Three different atoms in a one-dimensional trap

Atoms A, B and C of masses 3, 1 and 3 move on a continuous line, each in a harmonic trap with ħ = ω = 1. Pairs repel by gδ(x − x′), with g(AB) = 0, g(AC) = 3 and g(BC) = 5. E is the lowest level of odd parity of the internal motion, without the centre of mass's ½.

Bounds are rounded outwards (lower ones down, upper ones up). Gaps come from the printed numbers.

In mass-scaled coordinates this is a plane oscillator, where a pair of reduced mass μ makes a δ line of strength γ = g√μ: 3√(3/2) = 3.6742 for AC and 5√(3/4) = 4.3301 for BC. Each ordering fills a wedge of angle φ, with cos²φ = (3/4) × (3/2)/3² = 1/8 (69.295°) for BAC, cos²φ = (3/4) × (3/4)/1² = 9/16 (41.410°) for ABC and cos²φ = (3/2) × (3/4)/3² = 1/8 (69.295°) for ACB. Free levels are 2, 2, 4, 4, 4, 4, 6, 6, …, and hard cores on all three pairs give 1 + 180°/69.295° in BAC, so 2 ≤ E ≤ 3.598.

In the free states with (1, 0) and (0, 1) quanta along and across AB, √π V = 3.6742 × [[1/8, 0.3307], [0.3307, 7/8]] + 4.3301 × [[9/16, −0.4961], [−0.4961, 7/16]] ≈ [[2.895, −0.933], [−0.933, 5.109]], with eigenvalues 2.554 and 5.450, so first order estimates 2 + 2.554/√π = 3.441.

Weinstein weakens each line by letting it act on only n Hermite modes. With G their free resolvent, each negative eigenvalue of 1/γ + G(ε) is a level lifted above ε. Take ε = 2.44 and the mode x exp(−x²/2), which leaves 0.94 for the motion across. On one line G = Γ(−0.22)/2Γ(0.28) = −0.8390. Between lines whose directions differ by θ, √π G = Σⱼ C(2j, j) 4⁻ʲ cos²ʲ⁻¹θ (cos²θ − 2j sin²θ)/(2j + 2 − ε):
AC and BC, θ = 180° − 69.295°: −√(1/8) × [−1/0.44 − (13/16)/1.56 − (81/512)/3.56 − (205/8192)/5.56 − 0.00367/7.56 + …], so the whole series gives G = 0.5671.
On AC and BC, 1/γ + G = [[0.2722 − 0.8390, 0.5671], [0.5671, 0.2309 − 0.8390]], with eigenvalues −1.15 and −0.020. Of two free levels under 2.44, none can stay, so E ≥ 2.44. At 2.49, [[−0.428, 0.524], [0.524, −0.470]] lifts one of two, too few.

Rayleigh–Ritz with polynomials in each wedge's polar coordinates gives upper bounds. Gaps are relative to the shift from 2, about 0.455.
n | trial functions | lower | upper | gap | time
1 | 6 | 2.44 | 2.56 | 26% | 70 ms
2 | 18 | 2.4538 | 2.4576 | 0.84% | 70 ms
4 | 60 | 2.45463 | 2.45491 | 0.062% | 80 ms
8 | 126 | 2.454811 | 2.454861 | 0.011% | 0.11 s
16 | 270 | 2.4548479 | 2.4548580 | 0.0022% | 0.19 s
32 | 432 | 2.4548557 | 2.4548579 | 0.00048% | 0.42 s
So 2.4548557 ≤ E ≤ 2.4548579. Eight modes give 2.000 without AC (whose trial ⟨V⟩ is 0.073) and 2.000 without BC (whose trial ⟨V⟩ is 0.057).

The same methods enclose the other low levels of this symmetry.
level | free | bounds (lower at n = 8) | all cores hard
second | 2 | [3.185025, 3.185077] | 1 + 180°/69.295° ≈ 3.598 in ACB
third | 4 | [4.106692, 4.106697] | 1 + 180°/41.410° ≈ 5.347 in ABC
fourth | 4 | [4.41931, 4.41945] | 3 + 180°/69.295° ≈ 5.598 in BAC
fifth | 4 | [5.11119, 5.11140] | 3 + 180°/69.295° ≈ 5.598 in ACB
sixth | 4 | [5.342897, 5.342899] | 1 + 360°/69.295° ≈ 6.195 in BAC

Scaling all couplings:
g(AC), g(BC) | lower at n = 16 | upper
0.3, 0.5 | 2.1205852 | 2.1205853
1.5, 2.5 | 2.3518902 | 2.3518933
6, 10 | 2.528935 | 2.528960
30, 50 | 2.604275 | 2.604342